Quantum bond vibrations in an acyclic C₁₃H₁₅⁻ skeleton

In a Su–Schrieffer–Heeger model without Coulomb terms, 14 π electrons in all, each of spin ½, move on 13 carbon atoms, bonded along 1–2–3–4–5–6–7–8–9, 3–12–13, 4–10–11. The one-electron matrix h has −t on each of the 12 bonds, and each t is the coordinate of its own untruncated oscillator, with the potential (t − 1)²/κ and the quantum ω. In units of an unstrained bond's hopping, κ = 0.4 and ω = 0.05. Enclose the ground energy E, counted from the free oscillators' zero-point energy.

Bounds are rounded outwards (lower ones down, upper ones up), and both terms of a bond's energy are rounded so as to lower it. The tables' gaps come from the printed numbers.

At t = 1, det(x + h) = x(x − 1)²(x + 1)²(x² − 2)(x² − 3)(x⁴ − 5x² + 1). The occupied Hückel levels are −2.189, −1.732, −1.414, −1.000, −1.000, −0.457, 0, which give −15.584. A Lewis structure that doubles 2–3, 4–5, 6–7, 8–9, 10–11, 12–13, at t = 1.4, gives E ≤ −6·2.4 = −14.4.

At any geometry the electrons' energy is at least −tr|X| + μ, with X = h − μ, and tr|X| ≤ tr(A + XA⁻¹X)/2 for every matrix A > 0. That is quadratic in the t's, so H lies above a set of softened harmonic oscillators. For μ = 0 and a diagonal A, each atom adds −A/2. A bond gains −ct², with c the mean of 1/A on its two atoms, and its ground energy is −c/(1 − κc) + (ω/2)(√(1 − κc) − 1).
A = 1.8, as in McClelland's bound, gives E ≥ −13·0.9 − 12(0.7143 + 0.003) = −20.3076. Better, take A = 1.4 on the four atoms with one bond, 1.8 on the seven atoms with two bonds and 2.2 on the two atoms with three bonds:
four bonds of type 1–2: c = 40/63, 1 − κc = 47/63, energy −0.8511 − 0.0035
three bonds of type 2–2: c = 5/9, 1 − κc = 7/9, energy −0.7143 − 0.003
four bonds of type 2–3: c = 50/99, 1 − κc = 79/99, energy −0.633 − 0.0027
one bond of type 3–3: c = 5/11, 1 − κc = 9/11, energy −0.5556 − 0.0024
So E ≥ −(4·1.4 + 7·1.8 + 2·2.2)/2 − 4·0.8546 − 3·0.7173 − 4·0.6357 − 1·0.558 = −19.9711.

From above, relaxing the bonds to t = 1 + κp, with p the bond order, moves the levels to −2.68, −2.17, −1.79, −1.35, −1.32, −0.65, 0, at an elastic cost of 2.179. From the unrounded levels, that determinant gives E ≤ −17.747, and mixing in states with one phonon and one electron–hole pair gives E ≤ −17.761 (30 ms). The unrounded levels' HOMO–LUMO gap goes from 0.457 to 0.650. The tables give upper minus lower bound relative to the upper bound's gain over Hückel, here 2.177. The choice A = |X|, with μ at the Fermi level, makes the inequality exact at one geometry. At the relaxed one its diagonal is 1.22, 1.71, 1.83, 1.89, 1.55, 1.66, 1.56, 1.74, 1.20, 1.70, 1.25, 1.71, 1.22. The first two rows are worked above, and each later bound is a separate certificate with a full matrix A.
A | E ≥ | gap
a number | −20.3076 | 117%
by number of bonds | −19.9711 | 102%
|X| with every t ≈ 1.26 | −17.944 | 8.4%
|X| at the relaxed geometry | −17.815 | 2.5%
optimized (30 ms) | −17.814 | 2.4%

At the relaxed geometry the comparison potential touches the true one and is convex, so for classical nuclei that geometry is the global minimum (to 10⁻⁶ in energy). The optimized A leaves frequencies of 0.66, 0.69, 0.70, 0.70, 0.73, 0.74, 0.81, 0.85, 0.86, 0.87, 0.88, 0.89 times ω. Against the determinant it loses 0.067, 1.5% of that in the potential's minimum and 98.5% in zero-point energy, while the phonon admixture gains 0.014. Uncertified:
bonds | Hückel p | relaxed t | mean t in the lower bound
1–2, 12–13 | 0.85 | 1.35 | 1.35
2–3, 3–12 | 0.48 | 1.18 | 1.18
3–4 | 0.54 | 1.23 | 1.22
4–5 | 0.59 | 1.24 | 1.24
4–10 | 0.43 | 1.16 | 1.16
5–6 | 0.61 | 1.24 | 1.24
6–7 | 0.69 | 1.29 | 1.28
7–8 | 0.53 | 1.19 | 1.20
8–9 | 0.83 | 1.34 | 1.34
10–11 | 0.89 | 1.37 | 1.36

one change | range of relaxed t | E ≥, relaxed A | E ≥, optimized A | E ≤ | gap
ω = 0.03 | as above | −17.788 | −17.788 | −17.755 | 1.5%
ω = 0.3 | as above | −18.151 | −18.122 | −17.817 | 14%
ω = 0.5 | as above | −18.420 | −18.348 | −17.853 | 22%
ω = 1 | as above | −19.092 | −18.871 | −17.922 | 41%
κ = 0.1 | 1.04 to 1.09 | −16.141 | −16.141 | −16.125 | 3.0%
κ = 0.2 | 1.08 to 1.18 | −16.698 | −16.698 | −16.669 | 2.7%
κ = 0.3 | 1.12 to 1.27 | −17.256 | −17.256 | −17.214 | 2.6%
κ = 1.2 | 1.37 to 2.14 | unstable | −22.333 | −22.189 | 2.2%
κ = 1.5 | 1.43 to 2.43 | unstable | −24.072 | −23.874 | 2.4%